Frustration among seven commuting Pauli strings on three qubits

Each site has a spin ½ with Pauli matrices X, Y, Z, and a string is a product of these. Using the relations among its commuting terms, find the lowest eigenvalue E₀ of
  (a) H = −3Y₁Z₂ − 5Y₁Y₃ − 3Z₂Y₃ − 3Z₁X₂Z₃ − 4X₁Y₂Z₃ + 4Z₁Y₂X₃ − 3X₁X₂X₃
  (b) H = −2Z₁X₂ + 3Z₁Z₃ + 2X₂Z₃ − 4Y₁Y₂X₃ − 3X₁Z₂X₃ − 4X₁Y₂Y₃ − 3Y₁Z₂Y₃
  (c) H = 3X₁Z₂ − 2X₁X₃ − 2Z₂X₃ − 3Z₁Y₂Z₃ − 3Z₁X₂Y₃ − 4Y₁Y₂Y₃ − 4Y₁X₂Z₃

(a) Give each string the sign that H favours: g₁ = Y₁Z₂, g₂ = Y₁Y₃, g₃ = Z₂Y₃, g₄ = Z₁X₂Z₃, g₅ = X₁Y₂Z₃, g₆ = −Z₁Y₂X₃, g₇ = X₁X₂X₃. With the projectors uₖ = (1 − gₖ)/2,
  H = −25 + 6u₁ + 10u₂ + 6u₃ + 6u₄ + 8u₅ + 8u₆ + 6u₇.

Where a product is −1, at least one factor is −1. Among the frustrated products are
  g₁g₄g₅ = (−X₁Y₂Z₃)(X₁Y₂Z₃) = −1, so u₁ + u₄ + u₅ ≥ 1
  g₁g₆g₇ = (−X₁X₂X₃)(X₁X₂X₃) = −1, so u₁ + u₆ + u₇ ≥ 1
  g₂g₄g₇ = (−X₁X₂X₃)(X₁X₂X₃) = −1, so u₂ + u₄ + u₇ ≥ 1
  g₂g₅g₆ = (Z₁Y₂X₃)(−Z₁Y₂X₃) = −1, so u₂ + u₅ + u₆ ≥ 1
With weights 3, 3, 3 and 5 they add up to 6u₁ + 8u₂ + 6u₄ + 8u₅ + 8u₆ + 6u₇ ≥ 14. No coefficient exceeds H's, so E₀ ≥ −25 + 14 = −11.

The strings g₁, g₂ and g₄ are independent, so some state has g₁ = g₂ = g₄ = 1. In it
  g₃ = g₁g₂ = 1
  g₅ = −g₁g₄ = −1
  g₆ = g₁g₂g₄ = 1
  g₇ = −g₂g₄ = −1
It pays for g₅ and g₇, and has energy −25 + 8 + 6 = −11. The bounds meet, so E₀ = −11.

(b) Let g₁ = Z₁X₂, g₂ = −Z₁Z₃, g₃ = −X₂Z₃, g₄ = Y₁Y₂X₃, g₅ = X₁Z₂X₃, g₆ = X₁Y₂Y₃, g₇ = Y₁Z₂Y₃. Then
  H = −21 + 4u₁ + 6u₂ + 4u₃ + 8u₄ + 6u₅ + 8u₆ + 6u₇.

Among the frustrated products are
  g₁g₆g₇ = (−Y₁Z₂Y₃)(Y₁Z₂Y₃) = −1, so u₁ + u₆ + u₇ ≥ 1
  g₃g₅g₆ = (−X₁Y₂Y₃)(X₁Y₂Y₃) = −1, so u₃ + u₅ + u₆ ≥ 1
With weights 4 and 4 they add up to 4u₁ + 4u₃ + 4u₅ + 8u₆ + 4u₇ ≥ 8, so E₀ ≥ −21 + 8 = −13.

The strings g₁, g₂ and g₄ are independent, so some state has g₁ = g₂ = g₄ = 1. In it
  g₃ = g₁g₂ = 1
  g₅ = g₁g₄ = 1
  g₆ = −g₂g₄ = −1
  g₇ = g₁g₂g₄ = 1
It pays for g₆, and has energy −21 + 8 = −13. The bounds meet, so E₀ = −13.

(c) Let g₁ = −X₁Z₂, g₂ = X₁X₃, g₃ = Z₂X₃, g₄ = Z₁Y₂Z₃, g₅ = Z₁X₂Y₃, g₆ = Y₁Y₂Y₃, g₇ = Y₁X₂Z₃. Then
  H = −21 + 6u₁ + 4u₂ + 4u₃ + 6u₄ + 6u₅ + 8u₆ + 8u₇.

Among the frustrated products are
  g₁g₂g₃ = (−Z₂X₃)(Z₂X₃) = −1, so u₁ + u₂ + u₃ ≥ 1
  g₁g₅g₆ = (−Y₁Y₂Y₃)(Y₁Y₂Y₃) = −1, so u₁ + u₅ + u₆ ≥ 1
  g₂g₄g₆ = (−Y₁Y₂Y₃)(Y₁Y₂Y₃) = −1, so u₂ + u₄ + u₆ ≥ 1
  g₃g₄g₅ = (−Z₁X₂Y₃)(Z₁X₂Y₃) = −1, so u₃ + u₄ + u₅ ≥ 1
With weights 1, 5, 3 and 1 they add up to 6u₁ + 4u₂ + 2u₃ + 4u₄ + 6u₅ + 8u₆ ≥ 10, so E₀ ≥ −21 + 10 = −11.

The strings g₁, g₂ and g₄ are independent, so some state has g₁ = g₄ = 1, g₂ = −1. In it
  g₃ = −g₁g₂ = 1
  g₅ = g₁g₂g₄ = −1
  g₆ = −g₂g₄ = 1
  g₇ = g₁g₄ = 1
It pays for g₂ and g₅, and has energy −21 + 4 + 6 = −11. The bounds meet, so E₀ = −11.